Necessary and sufficient conditions for the well e^(−2r) (1 + e^(−r))² to bind

In the continuum in three dimensions, H = −∇² − g v(r) (ħ = 1, mass ½), with v(r) = e^(−2r) (1 + e^(−r))². For angular momenta ℓ = 0, 1, 2, 3, 4, 5 and 15, bound the coupling at which the first bound state appears.

Bounds and their coefficients are rounded outwards (lower bounds down, sufficient couplings up). The table of lower bounds and the errors come from the printed numbers.

With t = ln r and λ = ℓ + ½, a sector binds exactly when some w(t), which stands for √r times the radial function, has ∫(w′² + λ²w²) dt < g∫q w² dt, where q = r²v. Hölder's inequality and the sharp Sobolev inequality on the line then require g^p I(p) ≥ C(2λ)^(2p−1), with I(p) = ∫q^p dt and C = p^p Γ(p)²/((p − 1)^(p−1) Γ(2p)) (Glaser–Martin–Grosse–Thirring). p = 1 is Bargmann's condition.

I(1) = ∫ [r e^(−2r) + 2r e^(−3r) + r e^(−4r)] dr = 1/4 + 2/9 + 1/16 = 77/144 ≈ 0.534722, so g ≥ 288λ/77
I(5/4) = ∫ r^(3/2) (1 + e^(−r))^(5/2) e^(−5r/2) dr ≈ 0.343008, so g ≥ 6.0690λ^(6/5)
I(3/2) = ∫ r²(1 + e^(−r))³e^(−3r) dr = 2701/12000 ≈ 0.225083, so g ≥ 6.9016λ^(4/3)
I(2) = ∫ [r³e^(−4r) + 4r³e^(−5r) + 6r³e^(−6r) + 4r³e^(−7r) + r³e^(−8r)] dr = 3/128 + 24/625 + 1/36 + 24/2401 + 3/2048 ≈ 0.101076, so g ≥ 7.2639λ^(3/2)
I(3) = ∫ [r⁵e^(−6r) + 6r⁵e^(−7r) + 15r⁵e^(−8r) + 20r⁵e^(−9r) + 15r⁵e^(−10r) + 6r⁵e^(−11r) + r⁵e^(−12r)] dr = 5/1944 + 720/117649 + 225/32768 + 800/177147 + 9/5000 + 720/1771561 + 5/124416 ≈ 0.0223210, so g ≥ 6.8581λ^(5/3)
I(4) = ∫ [r⁷e^(−8r) + 8r⁷e^(−9r) + 28r⁷e^(−10r) + 56r⁷e^(−11r) + 70r⁷e^(−12r) + 56r⁷e^(−13r) + 28r⁷e^(−14r) + 8r⁷e^(−15r) + r⁷e^(−16r)] dr ≈ 0.00524396, so g ≥ 6.3763λ^(7/4)
I(6) ≈ 0.000316061, so g ≥ 5.7165λ^(11/6)
p → ∞ is Hardy's bound. q peaks at r ≈ 0.758, where dq/dr = (2r − 2r²)e^(−2r) + (4r − 6r²)e^(−3r) + (2r − 4r²)e^(−4r) vanishes, and q ≤ 0.27212 gives g ≥ 3.6748λ².

The resulting lower bounds on g are:
ℓ | p = 1 | 5/4 | 3/2 | 2 | 3 | 4 | 6 | ∞
0 | 1.87 | 2.64 | 2.738 | 2.56 | 2.16 | 1.89 | 1.60 | 0.918
1 | 5.61 | 9.87 | 11.8 | 13.34 | 13.47 | 12.96 | 12.0 | 8.26
2 | 9.35 | 18.2 | 23.4 | 28.7 | 31.58 | 31.69 | 30.6 | 22.9
3 | 13.0 | 27.2 | 36.6 | 47.5 | 55.3 | 57.10 | 56.83 | 45.0
4 | 16.8 | 36.8 | 51.2 | 69.3 | 84.1 | 88.6 | 90.092 | 74.4
5 | 20.5 | 46.9 | 67.0 | 93.6 | 117 | 125.9 | 130.15 | 111
15 | 57.9 | 162 | 266 | 443 | 660 | 772 | 869 | 882

As v never rises, the s wave also needs √g ∫√v dr ≥ π/2 (Calogero–Cohn), and ∫√v dr = 3/2 = 1.5 gives g ≥ 1.09. Martin's s-wave condition is g² ∫v dr ∫r²v dr ≥ 1. Here ∫v dr = 1/2 + 2/3 + 1/4 = 17/12 ≈ 1.41667 and ∫r²v dr = 1/4 + 4/27 + 1/32 = 371/864 ≈ 0.429398, so g ≥ 1.28.

Any trial w gives a sufficient coupling, the left side's integral over the right's. Calogero's has a kink at r = R, and the Sobolev optimizers are smooth.
ℓ = 0: √min(r/R, R/r) with R = 0.69 gives 1/0.31142, or 3.22. √sech(ln(r/0.66)) gives (3π/8)/0.427949, or 2.7529.
ℓ = 1: min(r/R, R/r)^(3/2) with R = 0.73 gives 3/0.15760, or 19.1. sech²(3 ln(r/0.69)/4) gives (24/5)/0.348999, or 13.76.
ℓ = 2: min(r/R, R/r)^(5/2) with R = 0.74 gives 5/0.10245, or 48.9. sech³(5 ln(r/0.71)/6) gives (64/7)/0.286521, or 31.910.
ℓ = 3: min(r/R, R/r)^(7/2) with R = 0.74 gives 7/0.075217, or 93.1. sech³(7 ln(r/0.73)/6) gives (64/5)/0.222714, or 57.48.
ℓ = 4: min(r/R, R/r)^(9/2) with R = 0.74 gives 9/0.059227, or 152.0. sech⁵(9 ln(r/0.73)/10) gives (1536/77)/0.221077, or 90.232.
ℓ = 5: min(r/R, R/r)^(11/2) with R = 0.74 gives 11/0.048775, or 226. sech⁵(11 ln(r/0.74)/10) gives (512/21)/0.186798, or 130.53.
ℓ = 15: min(r/R, R/r)^(31/2) with R = 0.77 gives 31/0.017520, or 1770. sech⁸(31 ln(r/0.75)/16) gives (1015808/12155)/0.0880427, or 950.

A validated node count gives the true thresholds, and relative errors are measured from the middle of its interval. The table has them for the better upper bound and for the best finite p above. Its last columns share out the latter's loss, unless that is negligible, between the two inequalities, in the true state (uncertified).
ℓ | between | upper bound's error | p | its error | Hölder's share | Sobolev's
0 | 2.75078 and 2.75079 | 0.077% | 3/2 | 0.46% | 86% | 14%
1 | 13.640 and 13.641 | 0.88% | 3 | 1.2% | 63% | 37%
2 | 31.8193 and 31.8194 | 0.28% | 4 | 0.41% | 62% | 38%
3 | 57.327 and 57.328 | 0.27% | 4 | 0.40% | 60% | 40%
4 | 90.1764 and 90.1765 | 0.062% | 6 | 0.094% | 64% | 36%
5 | 130.371 and 130.372 | 0.12% | 6 | 0.17% | 59% | 41%
15 | 936.4 and 936.5 | 1.4% | 6 | 7.2% | 52% | 48%